Band minimum with Raman-type spin–orbit coupling, in a square lattice with plane group p4mm

A spin-½ particle in the infinite plane has H = p² + 0.6 p₁σy + 0.2 σz + V, where p₁ and p₂ are the components of −i∇ along ∇x and across it (on the side of ∇y), and

V = 0.3 C₁ − 0.4 C₂ + 0.3 C₃
C₁ = cos x + cos y
C₂ = cos x cos y
C₃ = cos 2x cos 2y

Lengths are in units of a/2π and energies of (2πħ/a)²/2m, for a square of side a. Reciprocal vectors G = (h, j) have integer entries, and |G|² = h² + j². Bound its least energy E₁ over all Bloch vectors.

Bounds are rounded outwards (lower ones down, upper ones up), and squared distances are rounded up. Percentages come from the printed numbers.

Term by term V ≥ −(0.3×2 + 0.4×1 + 0.3×1) = −1.3, and subdividing the cell proves V ≥ v = −0.805. First bound E₀, the least energy of p² + V, whose eigenfunction is positive and so fully symmetric.

function | t = p² | mean square
f₁ = 1 | 0 | 1
f₂ = cos x + cos y | 1 | 1
f₃ = cos x cos y | 2 | 1/4
f₄ = cos 2x + cos 2y | 4 | 1
f₅ = cos 2x cos y + cos x cos 2y | 5 | 1/2
f₆ = cos 2x cos 2y | 8 | 1/4
f₇ = cos 3x cos 2y + cos 2x cos 3y | 13 | 1/2

C₁f₁ = f₂
C₂f₁ = f₃
C₃f₁ = f₆
Vf₁ = 0.3 f₂ − 0.4 f₃ + 0.3 f₆
C₁f₂ = f₁ + 2 f₃ + (1/2) f₄
C₂f₂ = (1/2) f₂ + (1/2) f₅
C₃f₂ = (1/2) f₅ + (1/2) f₇
Vf₂ = 0.3 f₁ − 0.2 f₂ + 0.6 f₃ + 0.15 f₄ − 0.05 f₅ + 0.15 f₇

Orthogonal to f₁ and f₂, p² + V ≥ t + v ≥ 2 − 0.805 = 1.195. So E = −0.166 is a lower bound if the Schur complement of p² + V − E on f₁ and f₂ is nonnegative. Each other function lowers that by at most the product of its couplings over t + v − E, which leaves [[a, b], [b, c]], with
a = 0.166 − 0.04/1.361 − 0.0225/7.361 ≥ 0.1335
c = 0.966 − 0.09/1.361 − 0.0225/3.361 − 0.00125/4.361 − 0.01125/12.361 ≥ 0.8919
|b| = |0.3 + 0.06/1.361| ≤ 0.3441
As a > 0 and ac ≥ b², E₀ ≥ −0.166. From above, f₁ + u f₂ has energy (0.6 u + 0.8 u²)/(1 + u²), and u = −0.33 gives E₀ ≤ −0.099. More functions give −0.1413 ≤ E₀ ≤ −0.1412.

Without V the least energy is min [p² − √(0.36 p² + 0.04)] = −0.2, so E₁ ≥ −1.005. Multiplying the minimizing spinor plane wave by that eigenfunction gives E₁ ≤ E₀ − 0.2 ≤ −0.341. Completing squares, H = (p₁ + 0.3σy)² + p₂² − 0.09 + 0.2σz + V. A gauge field, even a matrix one, can't bring the kinetic energy below that of the spinor's modulus, so this diamagnetic inequality gives E₁ ≥ E₀ − 0.09 − 0.2 ≥ −0.432. Or give a share s of p² to the spin terms and the rest to V, and add the two parts' least energies. These rows include the best of s = 0.1, 0.2, …, 0.9:

s | spin part ≥ | lattice part ≥ | E₁ ≥
0.2 | −0.473 | −0.180 | −0.653
0.4 | −0.270 | −0.239 | −0.509
0.6 | −0.217 | −0.332 | −0.549

V's symmetries that keep the two axes, with the spin turned to match and time reversed for each reflection, leave 1/4 of the zone, a quadrilateral with corners Γ = (0, 0), X = (1/2, 0), X′ = (0, 1/2) and M = (1/2, 1/2). Keep 138 spinor waves, and use H ≥ p² − 0.6 |p| − 1.005 on the rest, with |p| ≥ |G| − max |k|, in a Schur complement at energy 0.5, to get a lower matrix. Cut the domain into cells, and let μ be the lower matrix's least eigenvalue at k, which is at most the lowest band there. For any point c, μ − |k − c|² is concave in k, so its least value at the corners bounds the whole cell. With rounded entries, eight triangles give E₁ ≥ −0.377:

corners | μ there | c | squared distance to c | least difference
Γ, (0, 1/4), (1/4, 1/4) | −0.364, −0.324, −0.319 | (0.08, 0.08) | 0.013, 0.036, 0.058 | −0.377
Γ, (1/8, 0), (1/8, 1/8) | −0.364, −0.363, −0.352 | (0.06, 0.02) | 0.004, 0.005, 0.016 | −0.368
(0, 1/4), X′, (1/4, 1/4) | −0.324, −0.269, −0.319 | (0.12, 0.26) | 0.015, 0.072, 0.017 | −0.341
(1/8, 0), (1/4, 0), (1/8, 1/8) | −0.363, −0.358, −0.352 | (0.17, 0.02) | 0.003, 0.007, 0.014 | −0.366
(1/8, 1/8), (1/4, 0), (1/4, 1/4) | −0.352, −0.358, −0.319 | (0.2, 0.05) | 0.012, 0.005, 0.043 | −0.364
(1/4, 0), X, (1/4, 1/4) | −0.358, −0.344, −0.319 | (0.35, 0.05) | 0.013, 0.025, 0.050 | −0.371
(1/4, 1/4), X′, M | −0.319, −0.269, −0.255 | (0.24, 0.39) | 0.020, 0.070, 0.080 | −0.339
(1/4, 1/4), X, M | −0.319, −0.344, −0.255 | (0.46, 0.16) | 0.053, 0.028, 0.118 | −0.373

Ritz's value at Γ gives E₁ ≤ −0.363428. The slack is the distance to the best upper bound, as a share of E₀ − E₁ ≈ 0.222. Now bisect the worst cell repeatedly, each half keeping its parent's bound if that is better. Here the corner values and distances aren't rounded.

method | E₁ ≥ | slack | time
diamagnetic | −0.432 | 31% | –
sharing, s = 0.4 | −0.509 | 66% | –
two triangles | −0.443 | 36% | 32 ms
eight triangles | −0.377 | 6.1% | 0.2 s
30 triangles | −0.363488 | 0.027% | 0.8 s

So −0.363488 ≤ E₁ ≤ −0.363428. The spin terms gain between 1.11 and 1.12 times what they do without V. At other couplings:

spin–orbit terms times | E₀ − E₁ | without V | a near-best k
0.5 | [0.204, 0.205] | 0.200 | (0, 0)
1 | [0.222, 0.223] | 0.200 | (0, 0)
1.5 | [0.309, 0.310] | 0.252 | (0.50, 0)